Three spinless fermions in a tilted box, in one dimension

Three spinless fermions (ħ = m = 1) move in the continuum between hard walls at x = ±8, in the potential v(x) = 0.5x. They have the Gaussian repulsion w(r) = 0.5 exp(−4r²). E is the lowest level, and E′ the second level.

Bounds, including those on one-particle levels and Onsager's cost, are rounded outwards (lower ones down, upper ones up). Gaps come from the printed numbers.

The lowest one-particle levels are:
orbital | free wavenumber | energy to first order in v | certified at least
1 | (1/16)π | 0.0193 + 0 | −2.8310
2 | (1/8)π | 0.0771 + 0 | −1.9561
3 | (3/16)π | 0.1735 + 0 | −1.2398
4 | (1/4)π | 0.3084 + 0 | −0.6067
5 | (5/16)π | 0.4819 + 0 | −0.0280
Dropping w gives E ≥ −2.8310 − 1.9561 − 1.2398 = −6.0269.

Onsager: w is positive definite, so the three particles with countercharges 0.6, 0.5 and 0.4 at −7, −5.5 and −3.5 have energy ≥ 0, self-terms included. In place of their repulsion, v gains 0.6w(|x + 7|) + 0.5w(|x + 5.5|) + 0.4w(|x + 3.5|), at a cost of ½(3 + 0.6² + 0.5² + 0.4²)w(0) + 0.3w(1.5) + 0.2w(2) + 0.24w(3.5) ≤ 0.943. The new levels give E ≥ −2.663 − 1.830 − 1.119 − 0.943 = −6.555, worse than dropping w.

A preliminary trial state gives E ≤ −5.99. Bazley's inequality w ≥ P[P(w + c)⁻¹P]⁻¹P − c holds for any projection P and shift c > 0. If P keeps the orbital products with energy under the cutoff −5.99 + 3c, all others stay at or above −5.99, and a finite matrix gives the bound. Projected singly, the pairs in the orbitals (1,2,3), even or odd under exchange, would trade means for harmonic means:
pair | number | ⟨w⟩ | 1/⟨1/(w + 0.15)⟩ − 0.15
(1,2) odd | 1 | 0.070 − 0.058 ≈ 0.012 | 0.007
(1,3) odd | 1 | 0.048 − 0.037 ≈ 0.011 | 0.006
(2,3) odd | 1 | 0.0605 − 0.0491 ≈ 0.0114 | 0.0060
First order is about −6.0269 + 0.012 + 0.011 + 0.0114 ≈ −5.993. The cutoff −5.54 keeps one state and gives −6.009. The best trial state's main configurations in the first eight orbitals have these uncertified weights.
orbitals | energy | in that matrix's lowest state | in the best trial state
(1,2,3) | −2.8310 − 1.9561 − 1.2398 = −6.0269 | 1.0000 | 0.9992
(1,2,4) | −2.8310 − 1.9561 − 0.6067 = −5.3938 | left out | 0.0006
all others | – | under 0.0005 | 0.0002

Rayleigh–Ritz gives upper bounds, and gaps are relative to w's effect, 0.0339.
c | cutoff | states | lower | upper | gap | time
0.15 | −5.54 | 1 | −6.009 | −5.991 | 53% | 40 ms
0.5 | −4.49 | 4 | −6.0000 | −5.9924 | 22% | 60 ms
1 | −2.99 | 13 | −5.9967 | −5.9925 | 12% | 70 ms
2 | 0.01 | 67 | −5.9946 | −5.9927 | 5.6% | 80 ms
3 | 3.01 | 198 | −5.99381 | −5.99285 | 2.8% | 0.16 s
7 | 15.01 | 1596 | −5.99315 | −5.99301 | 0.41% | 3.1 s
At the fixed cutoff 3.01, c = 0.15 gives −6.00210, c = 1.5 gives −5.99464, c = 3 gives −5.99381 and c = 3.3 gives only the omitted states' 3.01 − 3 × 3.3 = −6.89. Altogether −5.99315 ≤ E ≤ −5.99301.

The same method encloses the other states.
state | bound without w | main orbitals and weight | lower | upper | minus E
second level | −5.3938 | (1,2,4), over 99% | −5.36153 | −5.36120 | [0.63148, 0.63195]
third level | −4.8151 | (1,2,5), over 99% | −4.78352 | −4.78319 | [1.20949, 1.20996]

Other repulsions give:
w | E | E′ − E
0.05 exp(−4r²) | [−6.02325, −6.02322] | [0.63291, 0.63296]
0.125 exp(−4r²) | [−6.01814, −6.01806] | [0.63265, 0.63280]
0.25 exp(−4r²) | [−6.00981, −6.00955] | [0.63214, 0.63265]
0.75 exp(−4r²) | [−5.9786, −5.9765] | [0.6291, 0.6332]